Raising a lower bound a few operators at a time: two Ti–Cl σ bonds and two lone pairs of TiCl₄

TiCl₄, tetrahedral at the metal. Bond lengths in Å: Ti–Cl4, Ti–Cl5 2.25. We keep 8 electrons in 6 atom-centred combinations of RHF/def2-SVP orbitals, and freeze the other 82. They are 1 = sd(Ti→Cl4), 2 = sp(Cl4→Ti), 3 = sd(Ti→Cl5), 4 = sp(Cl5→Ti), 5 = p(Cl4), 6 = p(Cl5).

Let a_p and b_p remove an up and a down electron from orbital p, and E_pq = a_p†a_q + b_p†b_q. Then H = Σ h_pq E_pq + ½ Σ (pq|rs) (E_pq E_rs − δ_qr E_ps) is defined by these rounded integrals, with h_pq = h_qp and (pq|rs) = (qp|rs) = (rs|pq). Any others are set to zero. That can drop small repulsion integrals, apart from their mean field, which we add to h. With that and the rounding, this H is only a model of the active space. Energies are in millihartree.
h11 = −2209, h22 = −2833, h33 = −2209, h44 = −2833, h55 = −2503, h66 = −2503, h12 = −257, h13 = 127, h14 = −32, h15 = 4, h16 = −8, h23 = −32, h24 = −8, h25 = −11, h26 = 8, h34 = −257, h35 = 8, h36 = −4, h45 = −8, h46 = 11, h56 = 1
(11|11) = 498, (11|22) = 295, (11|33) = 458, (11|44) = 263, (11|55) = 245, (11|66) = 228, (22|22) = 611, (22|33) = 263, (22|44) = 180, (22|55) = 478, (22|66) = 163, (33|33) = 498, (33|44) = 295, (33|55) = 228, (33|66) = 245, (44|44) = 611, (44|55) = 163, (44|66) = 478, (55|55) = 499, (55|66) = 150, (66|66) = 499
(12|12) = 14, (13|13) = 28, (14|14) = 2, (15|15) = 4, (23|23) = 2, (25|25) = 47, (34|34) = 14, (36|36) = 4, (46|46) = 47
(11|12) = 4, (11|13) = −63, (11|14) = 11, (11|15) = −3, (11|23) = 9, (11|24) = −2, (11|36) = 3, (11|56) = −2, (22|12) = 42, (22|13) = −12, (22|16) = −3, (22|23) = −4, (22|24) = 2, (22|34) = −4, (22|35) = −3, (22|46) = −3, (33|13) = −63, (33|14) = 9, (33|15) = −3, (33|23) = 11, (33|24) = −2, (33|34) = 4, (33|36) = 3, (33|56) = −2, (44|12) = −4, (44|13) = −12, (44|14) = −4, (44|16) = 3, (44|24) = 2, (44|25) = 3, (44|34) = 42, (44|35) = 3, (55|12) = 23, (55|13) = −6, (55|16) = −2, (55|34) = −3, (55|35) = −2, (55|46) = −2, (66|12) = −3, (66|13) = −6, (66|16) = 2, (66|25) = 2, (66|34) = 23, (66|35) = 2
(12|13) = 2, (13|14) = −3, (13|23) = −3, (13|34) = 2, (15|25) = 7, (36|46) = 7

E₀ is the lowest energy of this finite-basis H for 8 electrons with total spin 0. ⟨H⟩ is linear in the moments γ_pq = ⟨E_pq⟩ and Γ(pq|rs) = ⟨E_pq E_rs⟩ − δ_qr γ_ps, the spin-free one- and two-electron reduced density matrices (RDMs). As H is real, we can take the state to be real, with γ_pq = γ_qp and Γ(pq|rs) = Γ(rs|pq) = Γ(qp|sr). Minimizing ⟨H⟩ over all values of the moments that meet a chosen set of necessary conditions is a semidefinite program, and gives a lower bound (the variational 2-RDM method, or bootstrap).

Our operators are the excitations E_pq, the triplet excitations M_pq = √6 b_p†a_q, the singlet pairs S_pq = b_q a_p + b_p a_q, the triplet pairs T_pq = √6 a_q a_p, the hole pairs S† and T†, and c_p = √2 a_p and c†. The square roots only clear fractions. Averaging a state over all directions of its spin leaves γ and Γ unchanged, so we always do so, for trial states too. Then γ and Γ determine the averages of our operators' products. Normal ordering gives
⟨E_pq†E_rs⟩ = δ_pr γ_qs + Γ(qp|rs)
⟨M_pq†M_rs⟩ = 3δ_pr γ_qs − Γ(qp|rs) − 2Γ(qs|rp)
⟨S_pq†S_rs⟩ = Γ(pr|qs) + Γ(ps|qr)

The N-representability conditions that we impose are:
- Sum rules, two for the number of electrons and one for the total spin: Σ γ_pp = 8, Σ_r Γ(pq|rr) = 7γ_pq and Σ_r Γ(pr|rq) = −2γ_pq.
- Box bounds: 0 ≤ γ_pp ≤ 2, 0 ≤ Γ(pp|qq) ≤ 4, and any other γ is within ±1 and Γ within ±2.
- ⟨A†A⟩ ≥ 0 for each single operator A above.
- The square O†O has ⟨O†O⟩ ≥ 0 for every real combination O of the operators in a chosen basis, so that their moment matrix ⟨A†B⟩ is positive semidefinite. It has a block for each type of operator, and the constant 1 counts as type E. Complete blocks give the P (S, T), Q (S†, T†) and G (E, M) conditions.

This H is small enough to diagonalize, so we do that first. To make a trial state, we take the main kets of the exact lowest state, and optimize and round their amplitudes. This trial state, which we don't normalize, gives an upper bound. In its kets, pq creates the singlet pair a_p†b_q† + a_q†b_p†, and pp creates a_p†b_p†.
ψ = 500|22 44 55 66⟩ + 280|12 44 55 66⟩ + 280|22 34 55 66⟩ + 138|12 34 55 66⟩ + 106|11 44 55 66⟩ + 106|22 33 55 66⟩ + 47|11 34 55 66⟩ + 47|12 33 55 66⟩ + 29|16 22 44 55⟩ − 29|22 35 44 66⟩ + 15|11 33 55 66⟩ − 12|11 26 44 55⟩ + 12|22 33 45 66⟩ − 11|12 35 44 66⟩ − 11|14 22 55 66⟩ + 11|16 22 34 55⟩ − 11|23 44 55 66⟩ − 4|11 26 34 55⟩ + 4|12 33 45 66⟩ − 3|11 35 44 66⟩ + 3|16 22 33 55⟩
Its energy is U ≈ −13282.212, and its correlation energy, counted from the determinant of its most occupied natural orbitals, is 9.3. The orbitals hold 0.40, 1.60, 0.40, 1.60, 2.00 and 2.00 electrons. By the gap we mean U minus the lower bound, and by a gain or loss a rise or fall of the lower bound. We also solve with complete blocks beforehand, and use that bound and E₀ to judge our progress and decide when to stop.

We start with these operators in the basis:
Complete blocks: S†, T†
The bound is then −13348.8.

At each step we look for single operators or small groups that would rule out the current minimizer, and shortlist them, mainly by cheap estimates that use ψ. We try each candidate by solving again, and keep the one that raises the bound most per operator. Those that we show or work through are picked afterwards: the winner, and a sample that favours large gains and violations. Choices are made before rounding, and ties or very near ties are broken arbitrarily. Gains, losses and computed bounds follow from the rounded gaps, so a very small gain or loss shows as zero. Moments, matrix entries, weights and other diagnostics are each rounded from unrounded values, so they can disagree in the last digits, or show as zero when small. Numbers are computed in floating point unless they are called proved. Proved bounds are rounded outwards, and the windows between them come from the printed numbers, as do percentages. By the minimizer we mean the optimal moments, taken near their analytic centre if they aren't unique.

In tables, O combines the new operators, and perhaps some already in the basis, so that its square has a negative average at the minimizer.

Steps 1 to 8, showing only what we keep:
step | gap | add | O | ⟨O†O⟩ | in ψ | gain
1 | 66.6 | S11, S33 | S11 + S33 | −4.6 | 0.19 | 40.3
2 | 26.26 | S13 | S13 − 0.7 S11 − 0.7 S33 | −0.60 | 0.17 | 6.19
3 | 20.07 | S12 | S11 − 0.5 S12 | −0.21 | 0.014 | 3.51
4 | 16.56 | S24 | S13 − 0.5 S33 − 0.3 S24 | −0.10 | 0.037 | 3.64
5 | 12.92 | S44 | S33 − 0.2 S44 | −0.064 | 0.0042 | 2.02
6 | 10.90 | S22 | S12 − 0.7 S13 − 0.6 S22 | −0.080 | 0.065 | 0.87
7 | 10.03 | E11, E21, E43, E44 | E44 − 0.9 E11 − 0.8 E43 − 0.7 E21 | −0.19 | 0.090 | 3.15
8 | 6.88 | E55 | E21 + 0.8 E11 − 0.4 E55 − 0.2 E44 | −0.025 | 0.011 | 1.91

The dual solution is a certificate: it writes ⟨H⟩ as the bound plus nonnegative terms, such as weighted squares. A term's slack is its value in ψ, so the slacks add up to the gap and show where the bound, or ψ, falls short. In a tight certificate, an operator's square can therefore have a large weight only if the operator nearly annihilates ψ. A certificate's split into squares isn't unique, so squares that we quote in different places can come from different splits. If a square averages to −v at the minimizer, forcing it up to zero should raise the bound by about kv²/2, where k is its stiffness. A new operator often gains more than that, since it allows other squares too. One extra solve gives the stiffness of every square: 1/k = gᵀ(∇²Φ)⁻¹g, where g is the gradient of that average with respect to the independent moments, and Φ = −μ Σ log det is the interior-point solver's barrier, summed over the blocks and scalar inequalities, at the central path's point with μ = gap/200.

Step 9. The gap is 4.97. We try 29 candidates, and show 10.
The off-diagonal moments that lower the minimizer's energy most, relative to ψ, are γ13 = −0.033 (−0.018 in ψ; coefficient 254 in ⟨H⟩, counting every term with this moment), γ34 = 0.794 (0.789 in ψ; coefficient −514 in ⟨H⟩), γ12 = 0.794 (0.789 in ψ; coefficient −514 in ⟨H⟩) and Γ(11|13) = 0.009 (0.000 in ψ; coefficient −126 in ⟨H⟩).
add | lowest eigenvector of the enlarged matrix | eigenvalue −v | eigenvector's square in ψ | k | kv²/2 | gain
E22 | 0.8 E21 + 0.3 E11 − 0.3 E22 − 0.2 E44 + … | −0.0041 | 0.0065 | 15000 | 0.13 | 0.28
E31 | 0.5 E21 + 0.5 E43 + 0.5 E11 − 0.1 E31 + … | −0.0036 | 0.0075 | 11000 | 0.07 | 0.25
E33 | 0.7 E43 + 0.3 E33 − 0.3 E55 + 0.3 E11 + … | −0.0066 | 0.0068 | 12000 | 0.26 | 0.45
E33, E34 | 0.5 E33 + 0.5 E43 − 0.4 E44 + 0.4 E11 + … | −0.014 | 0.0047 | 7100 | 0.70 | 1.24
E41 | 0.6 E43 − 0.5 E44 + 0.4 E21 + 0.4 E41 + … | −0.010 | 0.012 | 1800 | 0.09 | 0.33
M33, M43 | 0.9 M43 + 0.3 M33 | −0.013 | 0.0018 | 4700 | 0.40 | 0.62
S14 | 0.6 S14 + 0.6 S11 − 0.3 S12 − 0.3 S13 + … | −0.037 | 0.0044 | 130 | 0.09 | 0.33
S25 | 0.8 S13 − 0.5 S12 + 0.3 S22 + 0.03 S25 + … | −0.0019 | 0.0065 | 28000 | 0.05 | 0.10
S34 | 0.6 S34 − 0.6 S11 + 0.4 S12 − 0.3 S44 + … | −0.10 | 0.006 | 40 | 0.20 | 0.28
S45 | 0.9 S33 − 0.3 S13 − 0.2 S44 + 0.09 S45 + … | −0.012 | 0.0058 | 2800 | 0.20 | 0.31
We keep E33 and E34. The operator E34 − 2 E33 takes an electron from the antibonding combination of sp(Cl5→Ti) and sd(Ti→Cl5), φ4 − 2φ3 (where φ_p is orbital p), which holds only 0.012 electrons. So its square averages to only 0.080 in ψ, against 1.9 for E34 alone. The new certificate has E34 in the square of E43 − 0.75 E44 + 0.74 E21 + 0.73 E33 − 0.31 E34 + …, with weight 53, and its cross terms with E34 supply 25 of the coefficient 84 of Γ(34|44) in ⟨H⟩.

Step 10. The gap is 3.73. We try 30 candidates, and show 9.
Slack in each block or other part of the certificate, leaving out any that rounds to zero: single operators 0.02, E 0.65, S 0.72, S† 1.92, T† 0.42.
Terms with most slack, taking at most one from each block: the square of S14† + 0.76 S13† − 0.7 S22† − 0.7 S44† + … with weight 26 has 0.7; the square of E21 + 0.76 E11 − 0.4 E44 − 0.39 E55 + … with weight 99 has 0.6.
(a) The minimizer has Γ(13|14) = 0.070 (0.00 in ψ; coefficient −6 in ⟨H⟩), Γ(14|14) = −0.05 (0.00 in ψ; coefficient 2 in ⟨H⟩), Γ(11|11) = 0.05, Γ(33|44) = 0.38, Γ(34|43) = 0.36, Γ(34|44) = 0.67 and Γ(44|44) = 1.22. For O = S34 − 0.9 S11 − 0.6 S44,
⟨O†O⟩ = [Γ(33|44) + Γ(34|43)] + 1.62Γ(11|11) + 0.72Γ(44|44) − 3.6Γ(13|14) − 2.4Γ(34|44) + 2.16Γ(14|14) = 0.74 + 0.08 + 0.88 − 0.25 − 1.61 − 0.11 = −0.27, against 0.10 in ψ.
Adding S34 would give the enlarged matrix the lowest eigenvalue −0.19, whose eigenvector's square has stiffness 67, which suggests a gain of 1.2. It gains 0.87.
(b) The minimizer has Γ(11|14) = −0.025 (0.000 in ψ; coefficient 22 in ⟨H⟩) and Γ(12|14) = 0.026 (0.002 in ψ; coefficient 0 in ⟨H⟩). For A = S11, B = S14, C = S24 and D = S12,
⟨A†A⟩ = 2Γ(11|11) = 0.10
⟨A†B⟩ = 2Γ(11|14) = −0.049, ⟨B†B⟩ = Γ(11|44) + Γ(14|41) = 0.33
⟨A†C⟩ = 2Γ(12|14) = 0.05, ⟨B†C⟩ = Γ(12|44) + Γ(14|42) = 0.64, ⟨C†C⟩ = Γ(22|44) + Γ(24|42) = 1.26
⟨A†D⟩ = 2Γ(11|12) = 0.25, ⟨B†D⟩ = Γ(11|24) + Γ(12|41) = 0.01, ⟨C†D⟩ = Γ(12|24) + Γ(14|22) = −0.03, ⟨D†D⟩ = Γ(11|22) + Γ(12|21) = 0.74
So O = A + B − 0.5C − 0.3D has ⟨O†O⟩ = −0.14, against 0.017 in ψ.
Adding S14 would give eigenvalue −0.072 and stiffness 130, so we expect 0.34. It gains 0.32.
Gains from other candidates: E41 → 0.21; E41 and E42 → 0.51; E53 → 0.10; M33 and M43 → 0.46; S15 → 0.20; S23 → 0.43; S26 → 0.11.
We keep S34, which takes a singlet pair from sd(Ti→Cl5) and sp(Cl5→Ti). The operator S34 − 2 S33 takes an electron from the antibonding combination of sp(Cl5→Ti) and sd(Ti→Cl5), φ4 − 2φ3, which holds only 0.012 electrons. So its square averages to only 0.055 in ψ, against 0.71 for S34 alone. The new certificate has S34 in the square of S33 − 0.72 S34 − 0.31 S12 + 0.03 S11 + …, with weight 12, and its cross terms with S34 supply −0.92 of the coefficient −6 of Γ(13|14) in ⟨H⟩.

Step 11. The gap is 2.860. We try 31 candidates, and show 11.
(a) The minimizer has Γ(34|35) = −0.044 (−0.024 in ψ; coefficient 0 in ⟨H⟩) and Γ(33|33) = 0.0467 (0.0480 in ψ). For A = S33, B = S34, C = S13 and D = S45,
⟨A†A⟩ = 2Γ(33|33) = 0.0934
⟨A†B⟩ = 2Γ(33|34) = 0.2575, ⟨B†B⟩ = Γ(33|44) + Γ(34|43) = 0.730
⟨A†C⟩ = 2Γ(13|33) = 0.0093, ⟨B†C⟩ = Γ(13|34) + Γ(14|33) = −0.001, ⟨C†C⟩ = Γ(11|33) + Γ(13|31) = 0.08
⟨A†D⟩ = 2Γ(34|35) = −0.087, ⟨B†D⟩ = Γ(34|45) + Γ(35|44) = −0.049, ⟨C†D⟩ = Γ(14|35) + Γ(15|34) = 0.02, ⟨D†D⟩ = Γ(44|55) + Γ(45|54) = 1.59
So O = A − 0.35B − 0.1C + 0.05D has ⟨O†O⟩ = −0.0018, against 0.0025 in ψ.
Adding S45 would give eigenvalue −0.0047 and stiffness 4100, so we expect 0.045. It gains 0.104.
(b) The minimizer has Γ(33|44) = 0.377 (0.360 in ψ). For A = M43 and B = M33,
⟨A†A⟩ = 3γ33 − 2Γ(33|44) − Γ(34|43) = 0.128
⟨A†B⟩ = −3Γ(33|34) = −0.386, ⟨B†B⟩ = 3γ33 − 3Γ(33|33) = 1.09
So O = A + 0.35B has ⟨O†O⟩ = −0.0087, against 0.00084 in ψ.
Adding M33 and M43 would give eigenvalue −0.0077 and stiffness 5200, so we expect 0.15. They gain 0.162.
(c) The minimizer has Γ(11|22) = 0.385 (0.360 in ψ). For A = M21 and B = M11,
⟨A†A⟩ = 3γ11 − 2Γ(11|22) − Γ(12|21) = 0.120
⟨A†B⟩ = −3Γ(11|12) = −0.383, ⟨B†B⟩ = 3γ11 − 3Γ(11|11) = 1.12
So O = A + 0.3B has ⟨O†O⟩ = −0.0090, against 0.0051 in ψ.
Adding M11 and M21 would give eigenvalue −0.010 and stiffness 6400, so we expect 0.32. They gain 0.341.
Gains from other candidates: E13 and E24 → 0.319; E26 → 0.065; E31 → 0.111; E51 → 0.023; S14 → 0.392; S14, S15 and S25 → 0.478; S23 → 0.335; S26 → 0.085.
We keep S14, which takes a singlet pair from sd(Ti→Cl4) and sp(Cl5→Ti). The operator S14 − 2 S13 takes an electron from the antibonding combination of sp(Cl5→Ti) and sd(Ti→Cl5), φ4 − 2φ3, which holds only 0.012 electrons. So its square averages to only 0.010 in ψ, against 0.33 for S14 alone. The new certificate has S14 in the square of S13 − 0.8 S11 − 0.42 S14 + 0.021 S44 + …, with weight 39, and its cross terms with S14 supply −1.4 of the coefficient −8 of Γ(14|44) in ⟨H⟩.

Step 12. The gap is 2.468. We try 32 candidates, and show 8.
(a) The minimizer has Γ(11|22) = 0.382 (0.360 in ψ) and Γ(12|21) = 0.362 (0.347 in ψ; coefficient 14 in ⟨H⟩). For A = M21 and B = M11,
⟨A†A⟩ = 3γ11 − 2Γ(11|22) − Γ(12|21) = 0.120
⟨A†B⟩ = −3Γ(11|12) = −0.382, ⟨B†B⟩ = 3γ11 − 3Γ(11|11) = 1.11
So O = A + 0.3B has ⟨O†O⟩ = −0.0093, against 0.0051 in ψ.
Adding M11 and M21 would give eigenvalue −0.010 and stiffness 9400, so we expect 0.47. They gain 0.507.
(b) The minimizer has Γ(12|14) = 0.016 (0.002 in ψ; coefficient 0 in ⟨H⟩). For A = S11, B = S23, C = S24 and D = S22,
⟨A†A⟩ = 2Γ(11|11) = 0.0896
⟨A†B⟩ = 2Γ(12|13) = −0.0046, ⟨B†B⟩ = Γ(22|33) + Γ(23|32) = 0.328
⟨A†C⟩ = 2Γ(12|14) = 0.0322, ⟨B†C⟩ = Γ(22|34) + Γ(23|42) = 0.6364, ⟨C†C⟩ = Γ(22|44) + Γ(24|42) = 1.260
⟨A†D⟩ = 2Γ(12|12) = 0.455, ⟨B†D⟩ = 2Γ(22|23) = −0.029, ⟨C†D⟩ = 2Γ(22|24) = 0.047, ⟨D†D⟩ = 2Γ(22|22) = 2.45
So O = A + 0.9B − 0.5C − 0.17D has ⟨O†O⟩ = −0.010, against 0.016 in ψ.
Adding S23 would give eigenvalue −0.010 and stiffness 1100, so we expect 0.055. It gains 0.154.
Gains from other candidates: E12 → 0.202; E16 → 0.074; E32 → 0.082; E35 → 0.092; E51 → 0.012; S36 and S46 → 0.071.
We keep M11 and M21. The operator M11 + 2 M21 puts an electron into the bonding combination of sd(Ti→Cl4) and sp(Cl4→Ti), φ1 + 2φ2, which already holds 1.99 electrons. So its square averages to only 0.080 in ψ, against 1.1 for M11 alone. The new certificate has M11 in the square of M21 + 0.36 M11, with weight 66.

Step 13. The gap is 1.961. We try 29 candidates, and show 11.
Terms with most slack: the square of E21 + 0.71 E11 − 0.42 E55 − 0.26 E44 + … with weight 134 has 0.5; the square of S14† + 0.52 S13† − 0.33 S22† + 0.26 S25† + … with weight 41 has 0.35; the square of S13 − 0.44 S33 − 0.33 S11 − 0.27 S14 + … with weight 65 has 0.24.
(a) The minimizer has Γ(23|43) = 0.011 (0.002 in ψ; coefficient 0 in ⟨H⟩). For A = S33, B = S23, C = S24 and D = S34,
⟨A†A⟩ = 2Γ(33|33) = 0.0949
⟨A†B⟩ = 2Γ(23|33) = −0.0030, ⟨B†B⟩ = Γ(22|33) + Γ(23|32) = 0.336
⟨A†C⟩ = 2Γ(23|43) = 0.0220, ⟨B†C⟩ = Γ(22|34) + Γ(23|42) = 0.638, ⟨C†C⟩ = Γ(22|44) + Γ(24|42) = 1.261
⟨A†D⟩ = 2Γ(33|34) = 0.2577, ⟨B†D⟩ = Γ(23|34) + Γ(24|33) = −0.010, ⟨C†D⟩ = Γ(23|44) + Γ(24|43) = −0.018, ⟨D†D⟩ = Γ(33|44) + Γ(34|43) = 0.725
So O = A + 0.7B − 0.4C − 0.4D has ⟨O†O⟩ = −0.0081, against 0.011 in ψ.
Adding S23 would give eigenvalue −0.011 and stiffness 2000, so we expect 0.12. It gains 0.176.
(b) The minimizer has Γ(11|22) = 0.374 (0.360 in ψ). For A = M21, B = M11 and C = M14,
⟨A†A⟩ = 3γ11 − 2Γ(11|22) − Γ(12|21) = 0.1408
⟨A†B⟩ = −3Γ(11|12) = −0.3912, ⟨B†B⟩ = 3γ11 − 3Γ(11|11) = 1.086
⟨A†C⟩ = −3Γ(12|14) = −0.066, ⟨B†C⟩ = 3γ14 − 3Γ(11|14) = −0.04, ⟨C†C⟩ = 3γ44 − 2Γ(11|44) − Γ(14|41) = 3.77
So O = A + 0.36B + 0.02C has ⟨O†O⟩ = −0.0018, against 0.0015 in ψ.
Adding M14 would give eigenvalue −0.0015 and stiffness 29000, so we expect 0.033. It gains 0.057.
Gains from other candidates: E22 → 0.167; E22, E61 and E63 → 0.303; E45 → 0.095; E63 → 0.033; M12 and M62 → 0.059; S16 → 0.090; S23, S36 and S46 → 0.271; S36 and S46 → 0.100; S46 → 0.038.
We keep S23, which takes a singlet pair from sp(Cl4→Ti) and sd(Ti→Cl5). The operator S23 − 2 S13 takes an electron from the antibonding combination of sp(Cl4→Ti) and sd(Ti→Cl4), φ2 − 2φ1, which holds only 0.012 electrons. So its square averages to only 0.010 in ψ, against 0.33 for S23 alone. The new certificate has S23 in the square of S13 − 0.64 S33 + 0.44 S34 − 0.31 S23 + 0.16 S22 + …, with weight 33, and its cross terms with S23 supply −6.5 of the coefficient −8 of Γ(22|23) in ⟨H⟩.

Step 14. The gap is 1.785. We try 30 candidates, and show 12.
(a) The minimizer has Γ(11|22) = 0.371 (0.360 in ψ). For A = M21, B = M11 and C = M24,
⟨A†A⟩ = 3γ11 − 2Γ(11|22) − Γ(12|21) = 0.1401
⟨A†B⟩ = −3Γ(11|12) = −0.3896, ⟨B†B⟩ = 3γ11 − 3Γ(11|11) = 1.084
⟨A†C⟩ = 3γ14 − Γ(12|24) − 2Γ(14|22) = 0.039, ⟨B†C⟩ = −Γ(11|24) − 2Γ(12|41) = 0.038, ⟨C†C⟩ = 3γ44 − 2Γ(22|44) − Γ(24|42) = 1.00
So O = A + 0.36B − 0.05C has ⟨O†O⟩ = −0.0027, against 0.0021 in ψ.
Adding M24 would give eigenvalue −0.0025 and stiffness 16000, so we expect 0.050. It gains 0.091.
(b) The minimizer has Γ(12|22) = 0.665 (0.660 in ψ; coefficient 84 in ⟨H⟩) and Γ(22|22) = 1.234 (1.248 in ψ). For A = S12, B = S22, C = S16 and D = S23,
⟨A†A⟩ = Γ(11|22) + Γ(12|21) = 0.7233
⟨A†B⟩ = 2Γ(12|22) = 1.3296, ⟨B†B⟩ = 2Γ(22|22) = 2.468
⟨A†C⟩ = Γ(11|26) + Γ(12|61) = 0.044, ⟨B†C⟩ = 2Γ(12|62) = −0.033, ⟨C†C⟩ = Γ(11|66) + Γ(16|61) = 0.42
⟨A†D⟩ = Γ(12|23) + Γ(13|22) = −0.044, ⟨B†D⟩ = 2Γ(22|23) = −0.027, ⟨C†D⟩ = Γ(12|63) + Γ(13|62) = 0.00, ⟨D†D⟩ = Γ(22|33) + Γ(23|32) = 0.34
So O = A − 0.54B − 0.15C + 0.1D has ⟨O†O⟩ = −0.0046, against 0.0061 in ψ.
Adding S16 would give eigenvalue −0.0052 and stiffness 7300, so we expect 0.10. It gains 0.160.
Gains from other candidates: the constant → 0.137; E12 → 0.104; E13 → 0.079; E22 → 0.130; E24 → 0.081; E63 → 0.032; M23 and M61 → 0.143; M64 → 0.046; S26 → 0.134; S36 and S46 → 0.095.
We keep S16, which takes a singlet pair from sd(Ti→Cl4) and p(Cl5). The new certificate has S16 in the square of S12 − 0.52 S22 − 0.35 S14 − 0.18 S13 − 0.12 S16 + …, with weight 32, and its cross terms with S16 supply 1.4 of the coefficient 6 of Γ(11|36) in ⟨H⟩.

Step 15. The gap is 1.625. We try 30 candidates, and show 6.
add | eigenvector | −v | in ψ | k | kv²/2 | gain
E12 | 0.7 E21 + 0.6 E11 − 0.3 E55 − 0.09 E12 + … | −0.00090 | 0.00077 | 180000 | 0.073 | 0.116
E14 | 0.8 E21 + 0.5 E11 − 0.3 E55 − 0.024 E14 + … | −0.00071 | 0.0026 | 180000 | 0.045 | 0.075
E61 | 0.7 E61 + 0.4 E43 − 0.3 E44 + 0.3 E11 + … | −0.0038 | 0.0014 | 12000 | 0.087 | 0.092
M34, M44 | 0.7 M21 + 0.5 M44 + 0.3 M34 + 0.3 M11 | −0.0061 | 0.0022 | 6200 | 0.12 | 0.136
M43, M44 | 0.7 M43 − 0.6 M21 − 0.3 M44 − 0.2 M11 | −0.010 | 0.0014 | 1400 | 0.070 | 0.086
S46 | 0.7 S14 − 0.4 S12 − 0.3 S24 − 0.05 S46 + … | −0.0023 | 0.0041 | 13000 | 0.034 | 0.050
We keep E12, which moves an electron from sp(Cl4→Ti) to sd(Ti→Cl4).

Step 16. The gap is 1.509. We try 29 candidates, and show 9.
Slack by part: E 0.31, M 0.05, S 0.33, S† 0.61, T† 0.21.
(a) The minimizer has Γ(33|36) = −0.008 (0.000 in ψ; coefficient 6 in ⟨H⟩) and Γ(36|63) = −0.407 (−0.403 in ψ; coefficient 4 in ⟨H⟩). For A = E63, B = E33 and C = E34,
⟨A†A⟩ = γ33 + Γ(36|63) = 0.0002
⟨A†B⟩ = Γ(33|36) = −0.0084, ⟨B†B⟩ = γ33 + Γ(33|33) = 0.454
⟨A†C⟩ = Γ(34|36) = −0.003, ⟨B†C⟩ = γ34 + Γ(33|34) = 0.919, ⟨C†C⟩ = γ44 + Γ(34|43) = 1.95
So O = A + 0.3B − 0.14C has ⟨O†O⟩ = −0.0021, against 0.0021 in ψ.
Adding E63 would give eigenvalue −0.0038 and stiffness 810, so we expect 0.006. It gains 0.018. The new minimizer satisfies this square mainly by moving Γ(33|36) from −0.0084 to −0.0039.
(b) The minimizer has Γ(12|43) = 0.661 (0.651 in ψ; coefficient 0 in ⟨H⟩) and Γ(12|22) = 0.6636 (0.6602 in ψ; coefficient 84 in ⟨H⟩). For A = E21, B = E22, C = E11 and D = E43,
⟨A†A⟩ = γ11 + Γ(12|21) = 0.75957
⟨A†B⟩ = γ12 + Γ(12|22) = 1.45484, ⟨B†B⟩ = γ22 + Γ(22|22) = 2.8342
⟨A†C⟩ = Γ(11|12) = 0.1295, ⟨B†C⟩ = Γ(11|22) = 0.3698, ⟨C†C⟩ = γ11 + Γ(11|11) = 0.462
⟨A†D⟩ = Γ(12|43) = 0.6614, ⟨B†D⟩ = Γ(22|34) = 1.2778, ⟨C†D⟩ = Γ(11|34) = 0.3046, ⟨D†D⟩ = γ33 + Γ(34|43) = 0.759
So O = A − 0.46B + 0.2C − 0.19D has ⟨O†O⟩ = −0.00065, against 0.0040 in ψ.
Adding E22 would give eigenvalue −0.0028 and stiffness 70000, so we expect 0.27. It gains 0.378.
Gains from other candidates: the constant → 0.124; E61 → 0.088; M12, M26 and M63 → 0.144; M12 and M64 → 0.113; M24 → 0.104; S26 → 0.018; S36 → 0.086.
We keep E22, which counts the electrons in sp(Cl4→Ti). To see why E21 and E22 go together, note that E21|12 44 55 66⟩ = E22|22 44 55 66⟩. These kets have amplitudes 280 and 500 in ψ, so they cancel in E21 − 0.56 E22. Its square averages to 0.021 in ψ, against 0.75 for E21 alone. The new certificate has E22 in the square of E21 + 0.62 E11 − 0.42 E22 − 0.21 E43 + …, with weight 134, and its cross terms with E22 supply −114 of the coefficient −514 of γ12 in ⟨H⟩.

Step 17. The gap is 1.131. We try 30 candidates, and show 9.
Terms with most slack: the square of S14† + 0.63 S13† − 0.3 S46† − 0.22 S24† + … with weight 28 has 0.37; the square of S13 − 0.77 S33 − 0.66 S11 + 0.52 S12 + … with weight 29 has 0.16; the square of E43 + 0.77 E33 + 0.77 E21 + 0.74 E11 + … with weight 79 has 0.11.
add | eigenvector | −v | in ψ | k | kv²/2 | gain
E13 | 0.8 E21 + 0.5 E11 − 0.4 E22 − 0.06 E13 + … | −0.0013 | 0.0010 | 110000 | 0.093 | 0.151
E14 | 0.8 E21 + 0.5 E11 − 0.4 E22 − 0.03 E14 + … | −0.0012 | 0.00095 | 95000 | 0.068 | 0.124
E23 | 0.8 E21 + 0.4 E11 − 0.4 E22 + 0.1 E23 + … | −0.0014 | 0.0011 | 59000 | 0.058 | 0.127
E24 | 0.8 E21 + 0.5 E11 − 0.4 E22 + 0.06 E24 + … | −0.0012 | 0.0010 | 110000 | 0.079 | 0.141
M13 | 0.9 M21 + 0.3 M11 + 0.05 M13 | −0.0029 | 0.0024 | 18000 | 0.076 | 0.118
M63 | 0.7 M21 − 0.6 M63 + 0.3 M11 | −0.0036 | 0.00049 | 2700 | 0.017 | 0.034
M64 | 0.9 M21 + 0.3 M11 − 0.3 M64 | −0.0018 | 0.00092 | 13000 | 0.021 | 0.049
S26 | 0.6 S13 − 0.5 S11 − 0.4 S16 + 0.2 S26 + … | −0.0074 | 0.0045 | 270 | 0.007 | 0.024
S36, S46 | 0.5 S36 − 0.4 S13 − 0.4 S11 + 0.4 S33 + … | −0.014 | 0.0045 | 91 | 0.009 | 0.086
We keep E13, which moves an electron from sd(Ti→Cl5) to sd(Ti→Cl4).

Step 18. The gap is 0.980. We try 31 candidates, and show 6.
Slack by part: single operators 0.02, E 0.12, M 0.04, S 0.17, S† 0.52, T† 0.11.
add | eigenvector | −v | in ψ | k | kv²/2 | gain
E41 | 0.7 E43 − 0.4 E44 + 0.4 E33 + 0.1 E41 + … | −0.0010 | 0.00060 | 84000 | 0.042 | 0.089
E54 | 0.8 E54 + 0.4 E11 + 0.3 E21 − 0.2 E55 + … | −0.0016 | 0.00037 | 13000 | 0.017 | 0.038
E61 | 0.8 E61 + 0.4 E11 + 0.3 E43 − 0.3 E44 + … | −0.0062 | 0.0014 | 1700 | 0.033 | 0.086
M62 | M62 + 0.2 M11 + 0.2 M21 | −0.0017 | 0.00073 | 12000 | 0.017 | 0.028
S36 | 0.5 S14 − 0.4 S12 + 0.4 S13 − 0.1 S36 + … | −0.0036 | 0.0036 | 5400 | 0.035 | 0.048
S36, S46 | 0.6 S36 − 0.4 S13 − 0.3 S11 + 0.3 S33 + … | −0.019 | 0.0049 | 95 | 0.017 | 0.083
We keep E41, which moves an electron from sd(Ti→Cl4) to sp(Cl5→Ti). The new certificate has E41 in the square of E43 + 0.6 E33 − 0.55 E44 + 0.06 E41 + …, with weight 132, and its cross terms with E41 supply 10 of the coefficient 18 of Γ(14|33) in ⟨H⟩.

Step 19. The gap is 0.891. We try 30 candidates, and show 8.
(a) The minimizer has Γ(16|44) = 0.148 (0.127 in ψ; coefficient 6 in ⟨H⟩). For A = E61, B = E43, C = E44 and D = E11,
⟨A†A⟩ = γ11 + Γ(16|61) = 0.0091
⟨A†B⟩ = Γ(16|43) = 0.0721, ⟨B†B⟩ = γ33 + Γ(34|43) = 0.759
⟨A†C⟩ = Γ(16|44) = 0.1483, ⟨B†C⟩ = γ34 + Γ(34|44) = 1.452, ⟨C†C⟩ = γ44 + Γ(44|44) = 2.840
⟨A†D⟩ = Γ(11|16) = 0.011, ⟨B†D⟩ = Γ(11|34) = 0.304, ⟨C†D⟩ = Γ(11|44) = 0.666, ⟨D†D⟩ = γ11 + Γ(11|11) = 0.46
So O = A + 0.4B − 0.3C + 0.13D has ⟨O†O⟩ = −0.0033, against 0.0029 in ψ.
Adding E61 would give eigenvalue −0.0059 and stiffness 1800, so we expect 0.031. It gains 0.080.
(b) The minimizer has Γ(11|22) = 0.3630 (0.3597 in ψ). For A = M21, B = M11 and C = M44,
⟨A†A⟩ = 3γ11 − 2Γ(11|22) − Γ(12|21) = 0.14328
⟨A†B⟩ = −3Γ(11|12) = −0.3909, ⟨B†B⟩ = 3γ11 − 3Γ(11|11) = 1.0667
⟨A†C⟩ = −Γ(12|44) − 2Γ(14|42) = −0.021, ⟨B†C⟩ = −Γ(11|44) − 2Γ(14|41) = −0.015, ⟨C†C⟩ = 3γ44 − 3Γ(44|44) = 1.07
So O = A + 0.37B + 0.03C has ⟨O†O⟩ = −0.00058, against 0.0016 in ψ.
Adding M44 would give eigenvalue −0.00059 and stiffness 74000, so we expect 0.013. It gains 0.023.
Gains from other candidates: E54 → 0.037; E62 → 0.066; M33 → 0.023; M43 and M44 → 0.133; S26 → 0.023; S36 → 0.028.
We keep E61, which moves an electron from sd(Ti→Cl4) to p(Cl5). Since E61 puts an electron into the nearly full p(Cl5), it nearly annihilates ψ, and its square averages to only 0.0070 there. The new certificate has E61 in the square of E61 + 0.48 E43 − 0.31 E44 − 0.05 E55 + …, with weight 29, and its cross terms with E61 supply −3.0 of the coefficient −4 of Γ(16|55) in ⟨H⟩.

Steps 20 to 22, showing only what we keep:
step | gap | add | O | ⟨O†O⟩ | in ψ | gain
20 | 0.811 | E31 | E41 + 0.5 E31 + 0.03 E21 | −0.0018 | 0.0020 | 0.079
21 | 0.732 | E54 | E54 + 0.2 E11 − 0.1 E12 − 0.1 E33 | −0.00088 | 0.0011 | 0.049
22 | 0.683 | M33, M43 | M43 + 0.36 M33 | −0.0043 | 0.00062 | 0.142

With 29 operators added, the bound is −13282.753 and the gap is 0.541. We stop here, because little is left to gain in this way.

To judge what completing one block would gain, we can add up kv²/2 over the negative eigenvectors that it would have at the last minimizer:
block | lowest eigenvalue | Σ kv²/2 | gain
E | −0.0057 | 0.037 | 0.208
M | −0.018 | 0.026 | 0.213
S | −0.010 | 0.005 | 0.058
T | 0.0001 | 0 | 0.000
Completing every block, which gives all of P, Q and G, would leave a gap of 0.245. Adding the T1 and T2 conditions as well, ⟨O†O + OO†⟩ ≥ 0 for every cubic O, would leave 0.167.

To see which of the first 18 choices still matter, we take each out of the final basis in turn:
operators | gain when added | loss if removed now
S11, S33 | 40.3 | 9.55
S13 | 6.19 | 1.140
S12 | 3.51 | 0.522
S24 | 3.64 | 0.021
S44 | 2.02 | 0.021
S22 | 0.87 | 0.016
E11, E21, E43, E44 | 3.15 | 8.54
E55 | 1.91 | 0.060
E33, E34 | 1.24 | 1.301
S34 | 0.87 | 0.447
S14 | 0.392 | 0.113
M11, M21 | 0.507 | 0.244
S23 | 0.176 | 0.177
S16 | 0.160 | 0.007
E12 | 0.116 | 0.492
E22 | 0.378 | 0.502
E13 | 0.151 | 0.118
E41 | 0.089 | 0.060

The sum-of-squares certificate for the conditions that we chose, rounded to rational numbers and verified in exact arithmetic, proves E₀ ≥ −13282.754. These are some of its main squares:
weight | operator | slack
142 | E43 + 0.55 E33 − 0.54 E44 − 0.21 E34 + … | 0.05
139 | E21 + 0.58 E11 − 0.51 E22 − 0.2 E12 + … | 0.04
90 | S44† + 0.67 S34† + 0.17 S33† + 0.13 S45† + … | 0.02
53 | M21 + 0.37 M11 + … | 0.05
37 | M43 + 0.37 M33 + … | 0.03
36 | S13 − 0.55 S11 − 0.52 S33 − 0.25 S14 + … | 0.06

With the trial state, we have proved −13282.754 ≤ E₀ ≤ −13282.212, a window of 0.542, or 5.8% of ψ's correlation energy. Our earlier diagonalization gave E₀ ≈ −13282.379, so the lower bound is off by 0.375 and the upper by 0.167.